Free energy of a four-state model with exclusions on the square lattice

Each site of the infinite square lattice is in one of the states a, b, c, d. Nearest neighbours may not form the pairs ad, bc, bd or cc, in either order. The states have activities (1, 2, 3, 1). Bound κ = lim Z^(1/N), where Z sums these weights on a rectangle of N sites with free boundaries. The free energy per site is −kT ln κ.

Bounds are rounded outwards (lower ones down, upper ones up). Gaps and percentages come from the printed numbers.

Let λₙ and μₙ be the growth factors of Z per row on an open strip and on a cylinder, with rows of n sites. Building Z column by column instead uses a matrix S that is symmetric, because the weights are mirror symmetric. Rayleigh's principle for S, with half of a strip as trial vector, gives κ^(n−m) ≥ λₙ/λₘ for odd m < n, and tr Sⁿ gives κⁿ ≤ μₙ for even n (Calkin–Wilf).

Each growth factor is the top eigenvalue of a transfer matrix T. Rows equivalent under spatial symmetry form one class. Entry (i, j) sums the weights of all rows of class j that can follow one of class i. Rows that are forbidden, or that nothing can follow, are left out.

Strip of 1, on a, b, c, d: T = [1 2 3 0; 1 2 0 0; 1 0 0 1; 0 0 3 1] has the characteristic factor x⁴ − 4x³ − 3x² + 18x − 6, so λ₁ ≈ 3.5516.
Strip of 2, on aa, ab, ac, bb, cd, dd: T = [1 4 6 4 0 0; 1 4 3 4 0 0; 1 2 3 0 3 0; 1 4 0 4 0 0; 0 0 3 0 3 1; 0 0 0 0 6 1] maps (28, 24, 13, 20, 6, 4) to (282, 243, 133, 204, 61, 40), so 40/4 ≤ λ₂ ≤ 133/13. Numerically, λ₂ ≈ 10.158. Closing it changes nothing, so μ₂ = λ₂.
Strip of 3, on aaa, aab, aac, aba, abb, aca, acd, bab, bac, bbb, cac, cdc, cdd, dcd, ddd: T = [1 4 6 2 8 3 0 4 12 8 9 0 0 0 0; 1 4 3 2 8 3 0 4 6 8 0 0 0 0 0; 1 2 3 2 4 3 3 0 0 0 0 0 0 0 0; 1 4 6 2 8 0 0 4 12 8 9 0 0 0 0; 1 4 3 2 8 0 0 4 6 8 0 0 0 0 0; 1 4 6 0 0 0 0 4 12 0 9 9 0 0 0; 0 0 3 0 0 0 0 0 6 0 9 9 3 0 0; 1 4 0 2 8 3 0 4 0 8 0 0 0 0 0; 1 2 0 2 4 3 3 0 0 0 0 0 0 0 0; 1 4 0 2 8 0 0 4 0 8 0 0 0 0 0; 1 0 0 2 0 3 6 0 0 0 0 0 0 3 0; 0 0 0 0 0 3 6 0 0 0 0 0 0 3 1; 0 0 0 0 0 0 3 0 0 0 0 0 3 3 1; 0 0 0 0 0 0 0 0 0 0 9 9 6 0 1; 0 0 0 0 0 0 0 0 0 0 0 9 6 3 1] maps (210, 177, 76, 199, 166, 110, 40, 156, 68, 145, 41, 21, 7, 20, 10) to (6399, 5394, 2304, 6069, 5064, 3372, 1215, 4758, 2076, 4428, 1238, 640, 211, 610, 301), so 301/10 ≤ λ₃ ≤ 3372/110. Numerically, λ₃ ≈ 30.498.
Cylinder of 3, on aaa, aab, aac, abb, bbb, cdd, ddd: T = [1 6 9 12 8 0 0; 1 6 6 12 8 0 0; 1 4 6 4 0 0 0; 1 6 3 12 8 0 0; 1 6 0 12 8 0 0; 0 0 0 0 0 6 1; 0 0 0 0 0 9 1] has the characteristic factor x³ − 33x² + 117x + 486, so μ₃ ≈ 28.249.
Cylinder of 4, on aaaa, aaab, aaac, aabb, abab, abac, abbb, acac, acdc, bbbb, cdcd, cddd, dddd: T = [1 8 12 16 8 24 32 18 0 16 0 0 0; 1 8 9 16 8 18 32 9 0 16 0 0 0; 1 6 9 8 4 12 8 9 9 0 0 0 0; 1 8 6 16 8 12 32 0 0 16 0 0 0; 1 8 6 16 8 12 32 9 0 16 0 0 0; 1 6 6 8 4 12 8 9 9 0 0 0 0; 1 8 3 16 8 6 32 0 0 16 0 0 0; 1 4 6 0 4 12 0 9 18 0 9 0 0; 0 0 3 0 0 6 0 9 18 0 9 3 0; 1 8 0 16 8 0 32 0 0 16 0 0 0; 0 0 0 0 0 0 0 9 18 0 9 6 1; 0 0 0 0 0 0 0 0 9 0 9 9 1; 0 0 0 0 0 0 0 0 0 0 18 12 1], so μ₄ ≈ 87.043.

Each eigenvalue lies between a Rayleigh quotient and the largest ratio (Tv)ᵢ/vᵢ of a positive vector (Collatz–Wielandt), and what follows uses those enclosures unrounded, or the exact values. The table takes the best m, and gives the least gap so far in ln κ over the estimated entropy, Δ ≈ 0.67 per site. The time at n = 5 includes finding μ₅.
n | m | κ ≥ | κ ≤ | gap/Δ | time
2 | 1 | 2.8599 | 3.1872 | 16% | <0.01 s
3 | 1 | 2.9303 | – | 13% | <0.01 s
4 | 3 | 3.0343 | 3.0545 | 0.99% | 0.01 s
5 | 3 | 3.0393 | – | 0.74% | 0.01 s
6 | 5 | 3.0474 | 3.0493 | 0.093% | 0.05 s
7 | 5 | 3.0479 | – | 0.069% | 0.05 s
8 | 7 | 3.048746 | 3.048939 | 0.0094% | 1 s
9 | 7 | 3.04880 | – | 0.0068% | 2 s

Parity matters here: μ₃^(1/3) = 3.0456 is below κ. The trial vector may also weight the states a, b, c, d along each side of the strip: (2, 2, 1, 1) lifts √(λ₃/λ₁) from 2.9303 to 3.0472, and (2, 2, 1, 1) lifts √(λ₅/λ₃) from 3.039335 to 3.048875.

Altogether 3.048875 ≤ κ ≤ 3.048939, so 1.114772 ≤ ln κ ≤ 1.114794. Averaging each interaction independently, like Pauling, gives κ ≈ 7 × (22/49)² = 1.4111, whose logarithm lies 115% of Δ below the lower bound.